Inner projections for a two-electron quantum dot, with screened Coulomb repulsion

Two electrons in ℝ² have H = ½(p₁² + p₂² + r₁² + r₂²) + V in oscillator units, with V = 20/(4r + r³) at distance r. E is the lowest level with relative angular momentum 5 (a triplet) and an unexcited centre of mass.

Bounds are rounded outwards (lower ones down, upper ones up). Gaps come from the printed numbers.

Write the state as f(r) times the free r⁵ exp(−r²/4). On f, H = 7 + K + V, and means ⟨…⟩ have the weight r¹¹ exp(−r²/2). Here Krᵏ = k rᵏ − k(k + 10) rᵏ⁻², so Kr = −11/r + r and Kr² = −24 + 2r². Its levels are 0, 2, 4, … ⟨Krᵏ⟩ = 0 and ⟨r⟩ = μ = (693/256)√(π/2) ≈ 3.392761 give ⟨r⁻¹⟩ = (1/11)μ, ⟨r²⟩ = 12, ⟨r³⟩ = 13μ, ⟨r⁴⟩ = 168, ⟨r⁵⟩ = 195μ, ⟨r⁶⟩ = 2688 and ⟨r⁷⟩ = 3315μ.

Schwarz's inequality gives V ≥ |g⟩⟨g|/⟨g²/V⟩ for any g. Choosing g = (K − ε)f makes this weaker repulsion solvable: it lifts as many of K's levels above ε as the quadratic form G = ⟨fg⟩ + ⟨g²/V⟩ has negative directions. Try f = 1 + (5/11)r, with Kf = −5/r + (5/11)r and 1/V = (4r + r³)/20:
⟨f²⟩ = ⟨1 + (10/11)r + (25/121)r²⟩ = 1 + (10/11)μ + 300/121 = 421/121 + (10/11)μ
⟨f Kf⟩ = ⟨−5/r − 25/11 + (5/11)r + (25/121)r²⟩ = −(5/11)μ − 25/11 + (5/11)μ + 300/121 = 25/121
⟨(4r + r³)f²⟩ = ⟨4r + (40/11)r² + (221/121)r³ + (10/11)r⁴ + (25/121)r⁵⟩ = 4μ + 480/11 + (2873/121)μ + 1680/11 + (4875/121)μ = 2160/11 + (8232/121)μ
⟨(4r + r³)f Kf⟩ = ⟨−20 − (100/11)r − (35/11)r² − (175/121)r³ + (5/11)r⁴ + (25/121)r⁵⟩ = 200/11 + (1500/121)μ
⟨(4r + r³)(Kf)²⟩ = ⟨100/r + (75/11)r − (450/121)r³ + (25/121)r⁵⟩ = (100/11)μ + (75/11)μ − (5850/121)μ + (4875/121)μ = (950/121)μ.
So G ≈ 1.5385 − 12.588ε + 21.359ε², negative from 0.173 to 0.416. Hence E − 7 ≥ 0.416.

At ε = 0.426, one level must be lifted:
f = 1 + 0.61r − 0.029r²
g = −6.71/r + 0.27 + 0.35014r − 0.045646r²
⟨fg⟩ ≈ ⟨−6.71/r − 3.8231 + 0.70943r + 0.1601094r² − 0.03799812r³ + 0.001323734r⁴⟩ ≈ −3.01800
⟨g²/V⟩ ≈ ⟨9.00482/r − 0.72468 + 1.326009r − 0.02084102r² − 0.2117091r³ + 0.03368925r⁴ + 0.00531417r⁵ − 0.001598249r⁶ + 0.0001041779r⁷⟩ ≈ 3.01501.
G ≈ −0.00299 < 0, so E − 7 ≥ 0.426. Bazley's projection on 1, 2, 4, 8 and 16 of K's eigenfunctions gives 0.346, 0.410, 0.4250, 0.426403 and 0.4264540.

Building f from the first n of 1, r, r², …, with Rayleigh–Ritz in the same, encloses E − 7. Gaps are relative to V's shift of this level, about 0.426.
n | lower | upper | gap | time
2 | 0.4240 | 0.4268 | 0.66% | 10 ms
3 | 0.426400 | 0.426458 | 0.014% | 10 ms
4 | 0.4264536 | 0.4264554 | 0.00042% | 10 ms
6 | 0.42645481 | 0.42645520 | 9.2×10⁻⁵% | 20 ms
8 | 0.4264551791 | 0.4264551828 | 8.7×10⁻⁷% | 30 ms
So 7.4264551791 ≤ E ≤ 7.4264551828.